Heat-bath dynamics of sequences of 4 letters with forbidden neighbours

Each site of an infinite chain holds one of a, b, c, d. There may be no string ac, ad, bb, bd, ca, cc, da, db or dd. A configuration's weight has a factor 3 for each a, 3 for each b and 3 for each d. At rate 1 each site is redrawn given all the others. Bound the generator's gap Δ in equilibrium.

All bounds are rounded outwards (lower ones down, upper ones up). The percentage width comes from the printed bounds, as does the percentage after “at least”, which is rounded down.

Minus the generator is H = Σhᵢ, with projectors hᵢ = 1 − (conditional average over site i). In each context, with a dot for that site, the odds of a:b:c:d are
1:1:0:0 in a·a
3:0:1:0 in b·b
0:1:0:1 in c·c
Elsewhere its value is forced.
The moves connect all fillings of 6 or more sites, so only constants are invariant.

H² is H plus anticommutators, and only nearby ones can be negative. They obey {hᵢ,hⱼ} ≥ −c(hᵢ + hⱼ), with c the largest canonical correlation below 1 between the two sites, given the rest. The leading cases, one for each nonzero value:
context | joint weights | c²
a··a | [[1,1,0,0], [1,0,0,0], [0,0,0,0], [0,0,0,0]] | 1²/(2·1·2·1) = 1/4
a··b | [[3,0,0,0], [3,0,1,0], [0,0,0,0], [0,0,0,0]] | 3²/(3·4·6·1) = 1/8
b··c | [[0,3,0,0], [0,0,0,0], [0,1,0,1], [0,0,0,0]] | 3²/(3·2·4·1) = 3/8
So c ≤ 0.613: H² ≥ (1 − 2c)H has coefficient −0.226 and fails.

The transfer matrix on a, b, c, d is [[3,3,0,0], [3,0,1,0], [0,3,0,3], [0,0,1,0]]. From (x + 3)(x³ − 6x² + 3x + 9) = 0 its top eigenvalue is 5.054, with left vector (1, 0.6847, 0.1535, 0.09112) and right (1, 0.6847, 0.4605, 0.09112). Unrounded, these give P(aa) = 0.38350, P(ab) = 0.26258, P(ba) = 0.26258, P(bc) = 0.04031, P(cb) = 0.04031, P(cd) = 0.00536, P(dc) = 0.00536.

Upper bounds. A test function Σₓe^(ikx)uₓ gives Δ ≤ f/S, its Dirichlet form over its variance, per site. Below, [w] is 1 where the string w occurs and 0 elsewhere. For u = [b] − [c] at k = π, f sums probability × rate × |change|² over one direction of each move that contributes: (d→b) 0.00536 × 1/2 × 1; a(b→a)a 0.228 × 1/2 × 1; b(c→a)b 0.0356 × 3/4 × 1. S is the Fourier sum of the covariances at all distances, and both come from unrounded values. The best few distinct bounds from each length of string, with k the best multiple of π/2 or π/3 for each u:
u | mean | covariance at distance 0, 1, … | k | S | f | Δ ≤
[b] | 0.303 | 0.211, −0.0917, 0.0506 | π | 0.6351 | 0.1165 | 0.184
[a] − [b] | 0.343 | 0.831, −0.259, 0.168 | π | 2.10 | 0.485 | 0.231
[b] − [c] | 0.257 | 0.282, −0.147, 0.0869 | π | 0.997 | 0.143 | 0.144
[b] − [d] | 0.298 | 0.220, −0.0885, 0.0449 | π | 0.6090 | 0.1245 | 0.205
[ab] | 0.263 | 0.194, −0.0689, 0.0236 | π | 0.4424 | 0.1405 | 0.318
[cd] | 0.00536 | 0.00533, −0.0000288, 0.000601 | π | 0.007085 | 0.002682 | 0.379
Optimizing u on 2, 3, 4, 5 sites (3, 6, 11, 21 parameters, 0.03 s) gives Δ ≤ 0.1192, 0.1168, 0.11665, 0.11663 at k = π.

Lower bounds. Let εₘ be the least nonzero level of m consecutive terms with the worst fixed boundary. Terms more than 1 apart commute, so their products are ≥ 0, and ‖h‖ ≤ 1. Squaring the block and adding its translates, as Knabe did, then gives Δ ≥ (mεₘ − 1)/(m − 1). Gosset and Mozgunov's weights j(m + 1 − j) on the terms give (75/77)(ε₈ − 1/15) at m = 8. A semidefinite program also finds a γ for which H² − γH splits into positive m-term pieces and positive distant products, so Δ ≥ γ.
m | largest matrix | εₘ ≥ | that boundary | Knabe | Gosset–Mozgunov | unknowns in the program | γ | seconds
2 | 3 | 0.3876 | b…c | none | none | 3 | fails (≈ −0.22) | 0.01
3 | 6 | 0.2697 | c…c | none | none | 17 | 0.0647 | 0.05
4 | 10 | 0.2226 | b…c | none | 0.0269 | 71 | 0.1075 | 0.06
5 | 20 | 0.1796 | c…c | none | 0.0401 | 269 | 0.1137 | 0.1
6 | 35 | 0.1697 | c…c | 0.00364 | 0.0648 | 976 | 0.1147 | 0.5
7 | 69 | 0.1486 | c…c | 0.0067 | 0.0652 | 3478 | 0.11574 | 9.6
8 | 124 | 0.1486 | c…d | 0.0269 | 0.0798 | – | not run | 0.04
9 | 241 | 0.1372 | c…c | 0.0293 | 0.0789 | – | not run | 0.2

So 0.11574 ≤ Δ ≤ 0.11663, a width of 0.76% of the upper bound. The level ε₉ exceeds Δ by at least 17%.